Free energy of the spin-½ XY antiferromagnet on the martini lattice with two types of bond at T = 3

The infinite martini lattice has sites A, B, C and D in each cell (x,y). With a bare letter meaning cell 0, the bonds of type 1 are the translates of A–B, A–C and B–C; those of type 2 are the translates of A–D(0,−1), B–D(−1,0) and C–D. Each site has Pauli matrices X, Y, Z, and H is the sum of XᵢXⱼ + YᵢYⱼ over bonds of type 1 and (1/2) XᵢXⱼ + (1/2) YᵢYⱼ over bonds of type 2. Bound f = −T ln tr e^(−H/T) per site.

Bounds are rounded outwards (lower ones down, upper ones up). Gaps and their scale Δ come from the printed numbers, and Δ is rounded up.

Cover the lattice with copies of a tile of N sites. The product of their Gibbs states gives Nf ≤ −T ln tr e^(−H_tile/T) + ⟨cut bonds⟩ (Gibbs–Bogoliubov). For a lower bound, put bonds related by H's symmetries in one class, and divide each coupling in the tile by the share of its class that the tiles keep. H is then the mean of that tiling's symmetric images, and as f is concave in H, Nf is at least the scaled tile's free energy.

The tile 1 = A, 2 = B, 3 = C, 4 = D has these levels, with Sᶻ = ΣZᵢ/2.
Sᶻ = 0: on ↑↑↓↓, ↑↓↑↓, ↑↓↓↑, ↓↑↑↓, ↓↑↓↑, ↓↓↑↑, [0, 2, 0, 2, 0, 0; 2, 0, 1, 2, 0, 0; 0, 1, 0, 0, 2, 2; 2, 2, 0, 0, 1, 0; 0, 0, 2, 1, 0, 2; 0, 0, 2, 0, 2, 0] gives −3, (1 − √33)/2, (3 − √41)/2, −1, (1 + √33)/2, (3 + √41)/2
Sᶻ = ±1: on ↑↑↑↓, ↑↑↓↑, ↑↓↑↑, ↓↑↑↑, [0, 1, 0, 0; 1, 0, 2, 2; 0, 2, 0, 2; 0, 2, 2, 0] gives −2.297, −2, 0.213, 4.084
Sᶻ = ±2: 0
With them unrounded, the trace is e^(1) + e^(0.79) + 2e^(0.77) + 2e^(2/3) + e^(0.57) + … ≈ 21.188, and the cut bonds average zero, so f ≤ −2.2900. Scaling 3–4 by 3 makes the trace e^(5/3) + 2e^(1.26) + e^(1.12) + 2e^(2/3) + e^(0.42) + … ≈ 25.963, so f ≥ −2.4426.

These are the bounds from the tiles found to keep the most squared coupling, with times that leave out that search.
N | bonds kept | f ≥ | f ≤ | time
4 | 4 of 6 | −2.4426 | −2.2900 | 0.02 s
8 | 9 of 12 | −2.3863 | −2.2998 | 0.03 s
12 | 15 of 18 | −2.3581 | −2.3096 | 2 s

Now order the sites by y, then x, then letter. Give each a shield, a few earlier sites, and let h be its bonds to earlier sites. By strong subadditivity, f is at least the mean over sites of ⟨h⟩ − T[S(site and shield) − S(shield)]. Each term alone is at least −T ln λmax(R), where R is e^(−h/T) traced over the site.
A has the earlier neighbour D(0,−1), and R = 2.056. Its shield then grows by D(−1,0), D(1,−1), D(2,−1), D(3,−1).
B has the earlier neighbours A, D(−1,0), and R has eigenvalues 2.058, 2.291 (×2), 2.524. Its shield then grows by D(1,−1), D(2,−1), D(3,−1).
C has the earlier neighbours B, A, and R has eigenvalues 2.000, 2.478 (×2), 2.957. Its shield then grows by D(1,−1), D(−1,0), D(2,−1).
D has the earlier neighbour C, and R = 2.056. Its shield then grows by D(1,−1), D(−1,0), D(2,−1), D(3,−1).
So −(3/4) ln(2.056 × 2.524 × 2.957 × 2.056) gives f ≥ −2.59. The Markov entropy decomposition instead minimizes that mean over density matrices that agree wherever their images under H's symmetries overlap, with shields grown to k sites. Its gap to the best tiling's f ≤ −2.3096 is given relative to Δ = 0.253, the most that the best lower bound lets f lie below −T ln 2.
k | unknown averages | f ≥ | gap/Δ | time
1 | 6 | −2.3487 | 15% | 0.1 s
2 | 10 | −2.3323 | 9.0% | 0.1 s
3 | 44 | −2.3322 | 8.9% | 0.1 s
4 | 191 | −2.3316 | 8.7% | 0.3 s
5 | 886 | −2.3316 | 8.7% | 2 s

These are some uncertified averages in the density matrices that attain those bounds, with a dash where none of them holds the sites.
average | k = 1 | k = 2 | k = 5
⟨XX⟩ on A, B | −0.219 | −0.217 | −0.217
⟨XX⟩ on A, D(0,−1) | −0.196 | −0.165 | −0.162
⟨XX⟩ on A, D(−1,0) | 0.551 | 0.037 | 0.035
⟨XX⟩ on D(0,−1), D(−1,0) | – | −0.021 | −0.006
⟨XX⟩ on C, D(1,−1) | – | 0.098 | 0.001

For comparison, the high-temperature series −T ln 2 − (15/16)T⁻¹ + (1/2)T⁻² + (67/128)T⁻³ is no bound. It is set beside the bounds on f here.
T | k = 4 ≥ | tiles ≤ | series
12 | −8.393 | −8.386 | −8.392
6 | −4.301 | −4.289 | −4.299
3 | −2.332 | −2.309 | −2.317
3/2 | −1.447 | −1.401 | −1.287
3/4 | −1.110 | −1.016 | 0.360